Casimir inequalities for a spin-(3/2, ½, ½) Heisenberg strip with three sites, one square and three pentagons per cell

Each cell n ∈ ℤ has spins aₙ, bₙ and cₙ of lengths 3/2, ½ and ½ (ħ = 1), and

H = Σₙ [aₙ·bₙ + bₙ·aₙ₊₁ + aₙ·cₙ + cₙ·aₙ₊₂ + cₙ·cₙ₊₁].

Bound the ground-state energy per cell, e, in exact rationals by adding angular momenta.

Bounds and percentage ranges are rounded outwards (lower ends down, upper ends up), but a fraction's decimal after ≈ is rounded to the nearest. The gap and percentages come from the printed bounds.

Averaged over n, let x = ⟨aₙ·bₙ + bₙ·aₙ₊₁⟩/2, y = ⟨aₙ·cₙ + cₙ·aₙ₊₂⟩/2 and z = ⟨cₙ·cₙ₊₁⟩, so that e = 2x + 2y + z. A block here is two groups of spins, with one coupling inside each and one between them. The pairs in a group of total length A add up to [A(A + 1) − Σs(s + 1)]/2, and groups of lengths A ≥ B have a scalar product in [−B(A + 1), AB]. A block's lowest level, averaged over its images under the lattice's symmetries, is a linear inequality on the means, and a linear program combines these.

Single bonds give x ≥ −5/4, y ≥ −5/4 and z ≥ −3/4, so e ≥ −5/2 − 5/2 − 3/4 = −23/4 = −5.75.

Blocks of three spins:
- b₁·(a₁ + a₂) ≥ −½×(3 + 1), so x ≥ −1 (the last optimum had −5/4).
- c₁·(a₁ + a₃) ≥ −½×(3 + 1), so y ≥ −1 (was −5/4).
- c₂·(c₁ + a₂) ≥ −½×(2 + 1), so y + z ≥ −3/2 (was −2).
Then e = 2x + y + (y + z) ≥ −2 − 1 − 3/2 = −9/2 = −4.5. An optimal point is x = −1, y = −1, z = −1/2.

Blocks of four spins:
- c₁·(a₁ + c₂ + a₃) ≥ −½×(7/2 + 1), so 2y + z ≥ −9/4 (was −5/2).
Then e = 2x + (2y + z) ≥ −2 − 9/4 = −17/4 = −4.25. An optimal point is x = −1, y = −11/12, z = −5/12. Such blocks of five or six gain nothing in x, y and z alone.

Bring in the uncoupled p = ⟨cₙ·aₙ₊₁⟩ and q = ⟨aₙ·aₙ₊₁⟩, which must cancel in the end:
- With a₁ + a₂ of length 0, 1, 2 or 3, 6 b₁·(a₁ + a₂) + a₁·a₂ is at least 0 − 15/4 = −15/4, −6 − 11/4 = −35/4, −9 − 3/4 = −39/4 or −12 + 9/4 = −39/4, so 12x + q ≥ −39/4.
- With c₁ + c₂ of length 0 or 1, (c₁ + c₂)·(a₂ + a₃) + 4 c₁·c₂ is at least 0 − 3 = −3 or −4 + 1 = −3, so y + 2z + p ≥ −3/2.
- With c₁ + a₃ and a₂ + c₂ of lengths (1, 1), (1, 2), (2, 1) or (2, 2), −2 (c₁ + a₃)·(a₂ + c₂) + c₁·a₃ + 2 a₂·c₂ is at least −2 − 5/4 − 5/2 = −23/4, −4 − 5/4 + 3/2 = −15/4, −4 + 3/4 − 5/2 = −23/4 or −8 + 3/4 + 3/2 = −23/4, so 3y − 2z − 4p − 2q ≥ −23/4.
Then e = (1/6)(12x + q) + (5/12)y + (1/2)(2y + z) + (1/3)(y + 2z + p) + (1/12)(3y − 2z − 4p − 2q) ≥ −13/8 − 5/12 − 9/8 − 1/2 − 23/48 = −199/48 ≈ −4.1458. An optimal point is x = −91/96, y = −1, z = −1/4, p = 0, q = 13/8.

Bring in the uncoupled r = ⟨aₙ·cₙ₊₁ + cₙ·aₙ₊₃⟩/2 and t = ⟨aₙ·aₙ₊₂⟩, which must cancel in the end:
- c₂·(c₁ + a₂ + c₃ + a₄) ≥ −½×(4 + 1), so y + z ≥ −5/4.
- With a₁ + c₁ + a₃ and a₂ + c₂ of lengths (½, 1), (½, 2), (3/2, 1), (3/2, 2), (5/2, 1), (5/2, 2), (7/2, 1) or (7/2, 2), −20 (a₂ + c₂)·(a₁ + c₁ + a₃) + 8 (a₁·c₁ + a₁·a₃ + c₁·a₃) + 31 a₂·c₂ is at least −315/4, −107/4, −347/4, −219/4, −347/4, −299/4, −315/4 or −347/4, so 47y − 20z − 40p − 40q − 20r + 8t ≥ −347/4.
- With c₁ + c₂ of length 0 or 1, 2 (c₁ + c₂)·(a₁ + a₂ + a₃) + 11 c₁·c₂ is at least 0 − 33/4 = −33/4 or −11 + 11/4 = −33/4, so 6y + 11z + 4p + 2r ≥ −33/4.
- With a₁ + c₂ + a₃ of length ½, 3/2, 5/2 or 7/2, 7 c₁·(a₁ + c₂ + a₃) + a₁·c₂ + a₁·a₃ + c₂·a₃ is at least −21/4 − 15/4 = −9, −35/4 − 9/4 = −11, −49/4 + 1/4 = −12 or −63/4 + 15/4 = −12, so 14y + 7z + p + r + t ≥ −12.
- With a₂ + c₂ + a₃ of length ½, 3/2, 5/2 or 7/2, −7 a₁·(a₂ + c₂ + a₃) + 3 (a₂·c₂ + a₂·a₃ + c₂·a₃) is at least −21/4 − 45/4 = −33/2, −63/4 − 27/4 = −45/2, −105/4 + 3/4 = −51/2 or −147/4 + 45/4 = −51/2, so 3y + 3p − 4q − 7r − 7t ≥ −51/2.
- a₁·a₃ ≤ 3/2×3/2, so t ≤ 9/4.
Then e = (1/6)(12x + q) + (4765/17436)(y + z) + (41/11624)(47y − 20z − 40p − 40q − 20r + 8t) + (115/34872)(6y + 11z + 4p + 2r) + (3791/34872)(14y + 7z + p + r + t) + (223/34872)(3y + 3p − 4q − 7r − 7t) − (1607/17436)t ≥ −13/8 − 23825/69744 − 14227/46496 − 1265/46496 − 3791/2906 − 3791/23248 − 4821/23248 = −277217/69744 ≈ −3.9748.

All two-group blocks of up to six among nine consecutive spins (ordered a₁, b₁, c₁, a₂, …), with 16 unknowns, give e ≥ −3.8953 from 9 inequalities, a separate certificate that is not printed. The uncoupled p, q, r and t were picked with hindsight, by trying subsets of the means in this program's certificate.

From above, take products of blocks in which two groups at full length are coupled to their least total spin. The projection theorem gives the moments, and a bond between blocks has their product. Periods of 1, 2 and 3 cells were searched.
- Single spins, repeated every cell: point a₁ up and b₁, c₁ down. Then x = −3/4, y = −3/4 and z = 1/4, so e ≤ −11/4 = −2.75.
- Pairs, repeated every two cells: couple a₂ with c₂ to total spin 1, pointing up, so that ⟨a₂·c₂⟩ = −5/4, ⟨aᶻ₂⟩ = 5/4 and ⟨cᶻ₂⟩ = −1/4; point a₁ up and b₁, c₁, b₂ down. Then x = (−2×3/4 − 2×5/8)/4 = −11/16, y = (−2×3/4 − 5/4 − 5/16)/4 = −49/64 and z = 1/8, so e ≤ −89/32 ≈ −2.7813.
- Up to five spins, repeated every three cells: couple c₁ + b₂ + b₃ + c₃ (spin 2) with a₃ to total spin ½, pointing down, so that, for example, ⟨c₁·a₃⟩ = −9/8, ⟨cᶻ₁⟩ = −1/4 and ⟨aᶻ₃⟩ = 1/2; couple a₂ + a₄ (spin 3) with c₂ to total spin 5/2, pointing up, so that, for example, ⟨a₂·c₂⟩ = −1, ⟨aᶻ₂⟩ = 10/7 and ⟨cᶻ₂⟩ = −5/14; point b₁ down. Then x = (−2×5/7 − 2×5/14 − 2×9/8)/6 = −41/56, y = (−2×5/14 − 2×1 − 2×9/8)/6 = −139/168 and z = (2×5/56 + 1/16)/3 = 9/112, so e ≤ −1021/336 ≈ −3.0387.

Numerically, locally translation-invariant density matrices on 9 spins certify e ≥ −3.772 (2 s for the best cluster tried), and a matrix-product state of bond dimension 32 certifies e ≤ −3.671 (1 s). The gap between the rational bounds −3.8953 (from all two-group blocks) and −1021/336 is 0.857, about 23% of |e| ≈ 3.671. By the numerical bounds, the rational lower bound's own error is 14 to 27% of that gap.

The matrix-product state has x = −0.9248, y = −0.9506, z = 0.0790, p = −0.3744, q = 1.5817, r = −0.3713 and t = 1.7859 (uncertified). Its excess over −277217/69744, which includes its own error, is the sum of each inequality's slack times its multiplier:

inequality | slack | multiplier | product
12x + q ≥ −39/4 | 0.2341 | 1/6 | 0.0390
y + z ≥ −5/4 | 0.3784 | 4765/17436 | 0.1034
47y − 20z − 40p − 40q − 20r + 8t ≥ −347/4 | 13.9130 | 41/11624 | 0.0491
6y + 11z + 4p + 2r ≥ −33/4 | 1.1752 | 115/34872 | 0.0039
14y + 7z + p + r + t ≥ −12 | 0.2848 | 3791/34872 | 0.0310
3y + 3p − 4q − 7r − 7t ≥ −51/2 | 5.2960 | 223/34872 | 0.0339
t ≤ 9/4 | 0.4641 | 1607/17436 | 0.0428

These products, from the rounded means, add up to 0.3031.

With coupling J on the z bonds, e = 2x + 2y + Jz. Keep to coupled pairs. Other blocks then matter too:
- c₂·(c₁ + c₃) ≥ −½×(1 + 1), so z ≥ −1/2.

J | optimal x, y, z | e ≥
0 to 2 | −1, −1, −1/4 | −4 − (1/4)J
2 to 4 | −1, −3/4, −1/2 | −7/2 − (1/2)J